Ising model on the strained kagome lattice, with J₁, J₂, J₄ and h

The infinite strained kagome lattice has sites (1,−1), (1,1) of type A and (2,0) of type B, repeated with periods (4,0) and (2,2), with metric R² = x² + 4y². Each site has a spin σ = ±1, and H = Σ J σᵢσⱼ − Σ h σᵢ, counting each pair once, with couplings labelled by symmetry class.

class | R² | example | pairs per site
1 | 4 | (−1,1) to (1,1), A–A | 2/3
2 | 5 | (1,1) to (2,0), A–B | 4/3
4 | 16 | (1,−1) to (1,1), A–A, no site at its midpoint | 2/3

Bound the ground-state energy per site, E₀, for (J₁, J₂, J₄, h) = (3, −2, 1, 3), (3, 2, −1, 1), (−5, −4, 1, 1) and (−20, −2, 10, 13).

With spatial averages M = ⟨σ⟩ and C = ⟨σᵢσⱼ⟩, the energy per site is E = (2/3)J₁C₁ + (4/3)J₂C₂ + (2/3)J₄C₄ − (2/3)hM_A − (1/3)hM_B. An inequality that holds in every state of a small cluster can be averaged over all the cluster's symmetry images. That makes it a linear constraint on these moments in any configuration, periodic or not. Below, a, b, c, … are the values on a cluster's sites, in order, and brackets give the classes of their pairs. Each step adds a constraint that the last optimum violates, and minimizes E again. The steps were picked from a wider search, with the final certificate known.

For (3, −2, 1, 3), E = −2M_A − M_B + 2C₁ − (8/3)C₂ + (2/3)C₄. Term by term, E ≥ −25/3 at the moments (M_A, M_B, C₁, C₂, C₄) = (1, 1, −1, 1, −1).
On the pair a (−1,1), b (1,1) [types AA; in class 1], L₁ = ⟨(1−a)(1−b)⟩ = 1 − 2M_A + C₁ ≥ 0. It was −2 at the last optimum; now linear programming gives E ≥ −19/3 at (0, 1, −1, 1, −1).
On (2,0), (1,1) [types BA; in class 2], L₂ = ⟨(1−a)(1+b)⟩ = 1 + M_A − M_B − C₂ ≥ 0. It was −1; now E ≥ −16/3 at (0, 0, −1, 1, −1).
On the triangle a (−1,1), b (1,1), c (0,2) [types AAB; ab in class 1; ac, bc in 2], ⟨(a+b−c)²⟩ = 3 + 2C₁ − 4C₂ ≥ 1, as the sum is odd, so L₃ = 1 + C₁ − 2C₂ ≥ 0. It was −2; now E ≥ −13/3 at (1, 1, 1, 1, −1).
On (1,−1), (1,1) [types AA; in class 4], L₄ = ⟨(1−a)(1−b)⟩ = 1 − 2M_A + C₄ ≥ 0. It was −2; now E ≥ −11/3 at (0, 1, −1, 0, −1).
The certificate is E + 11/3 = (2/3)L₁ + (4/3)L₃ + (1/3)L₄ + (1 − M_B) + (1/3)(1 + C₄), in which no term is negative. From above, a search of periodic cells suggests σ = −1 only where x − y ≡ 0 mod 4 (3-site cell). Per cell 2 of 2, 2 of 4 and 2 of 2 pairs are antiparallel, which matches the optimum, so E₀ = −11/3.
Relative to the ordering energy (a uniformly random configuration’s energy minus this one’s), 11/3, the gap went 127%, 73%, 45%, 18%, 0, and dropping one constraint reopens it to 18% (L₁), 45% (L₃) or 18% (L₄). For general couplings the multipliers are (2J₁ + 2J₂)/3 on L₁, −2J₂/3 on L₃, (h − 2J₁ − 2J₂)/3 on L₄, h/3 on (1 − M_B) and (2J₁ + 2J₂ + 2J₄ − h)/3 on (1 + C₄). Varying h alone, the proof holds for 2 ≤ h ≤ 4. Above 4 the structure is beaten by σ = +1 everywhere, with moments (1, 1, 1, 1, 1).

For (3, 2, −1, 1), E = −(2/3)M_A − (1/3)M_B + 2C₁ + (8/3)C₂ − (2/3)C₄. With L₁ to L₄, E ≥ −17/3 at (0, 1, −1, −1, 1).
On the sites of L₂, L₅ = ⟨(1−a)(1−b)⟩ = 1 − M_A − M_B + C₂ ≥ 0. It was −1; now E ≥ −16/3 at (0, 0, −1, −1, 1).
On the sites of L₃, (a+b+c)² ≥ 1 gives L₆ = 1 + C₁ + 2C₂ ≥ 0. It was −2; now E ≥ −3 at (0, 1, −1, 0, 1).
The certificate is E + 3 = (1/3)L₁ + (4/3)L₆ + (1/3)(1 − M_B) + (1/3)(1 + C₁) + (2/3)(1 − C₄). Take σ = −1 only where x ≡ 1 mod 4 (6-site cell). Per cell 4 of 4, 4 of 8 and 0 of 4 pairs are antiparallel, which matches the optimum, so E₀ = −3.
Relative to the ordering energy, 3, the gap went 89%, 78%, 0, and dropping one constraint reopens it to 11% (L₁) or 78% (L₆). The simpler choice of σ = +1 on type A and σ = −1 on type B has moments (1, −1, 1, −1, 1), so the certificate's nonzero terms are 1 − M_B = 2 and 1 + C₁ = 2, and it lies (1/3)·2 + (1/3)·2 = 4/3 above the lower bound.

For (−5, −4, 1, 1), E = −(2/3)M_A − (1/3)M_B − (10/3)C₁ − (16/3)C₂ + (2/3)C₄. With L₁ to L₆, E ≥ −28/3 at (0, 0, 1, 1, −1).
On (1,−1), (2,0), (1,1) [types ABA; ab, bc in 2; ac in 4], (a−b+c)² ≥ 1 gives L₇ = 1 − 2C₂ + C₄ ≥ 0. It was −2; now E ≥ −9 at (1, 1, 1, 1, 1).
The certificate is E + 9 = (1/3)L₄ + (1/3)L₇ + (1/3)(1 − M_B) + (10/3)(1 − C₁) + (14/3)(1 − C₂). Take σ = +1 everywhere. Per cell 0 of 2, 0 of 4 and 0 of 2 pairs are antiparallel, which matches the optimum, so E₀ = −9.
Relative to the ordering energy, 9, the gap went 3.7%, 0, and dropping one constraint reopens it to 3.7% (L₇). Dropping just L₄ costs nothing. As C₄ = 1 + L₇ − 2(1 − C₂), and C₄ ≤ 1 always, any configuration within ε of E₀ has 1 − (3/7)ε ≤ C₄ ≤ 1.

For (−20, −2, 10, 13), E = −(26/3)M_A − (13/3)M_B − (40/3)C₁ − (8/3)C₂ + (20/3)C₄. With L₁ to L₇, E ≥ −73/3 at (0, 1, 1, 0, −1).
The certificate is E + 73/3 = (13/3)L₄ + (4/3)L₇ + (13/3)(1 − M_B) + (40/3)(1 − C₁) + (1 + C₄). Take σ = −1 only where y ≡ 1 mod 4 (6-site cell). Per cell 0 of 4, 4 of 8 and 4 of 4 pairs are antiparallel, which matches the optimum, so E₀ = −73/3.
Relative to the ordering energy, 73/3, dropping one constraint reopens the gap to 18% (L₄). Dropping just L₇ costs nothing. The simpler choice of σ = +1 everywhere has moments (1, 1, 1, 1, 1), so the certificate's nonzero term is 1 + C₄ = 2, and it lies 2 above the lower bound.

The searches whose results were kept took 0.4 s.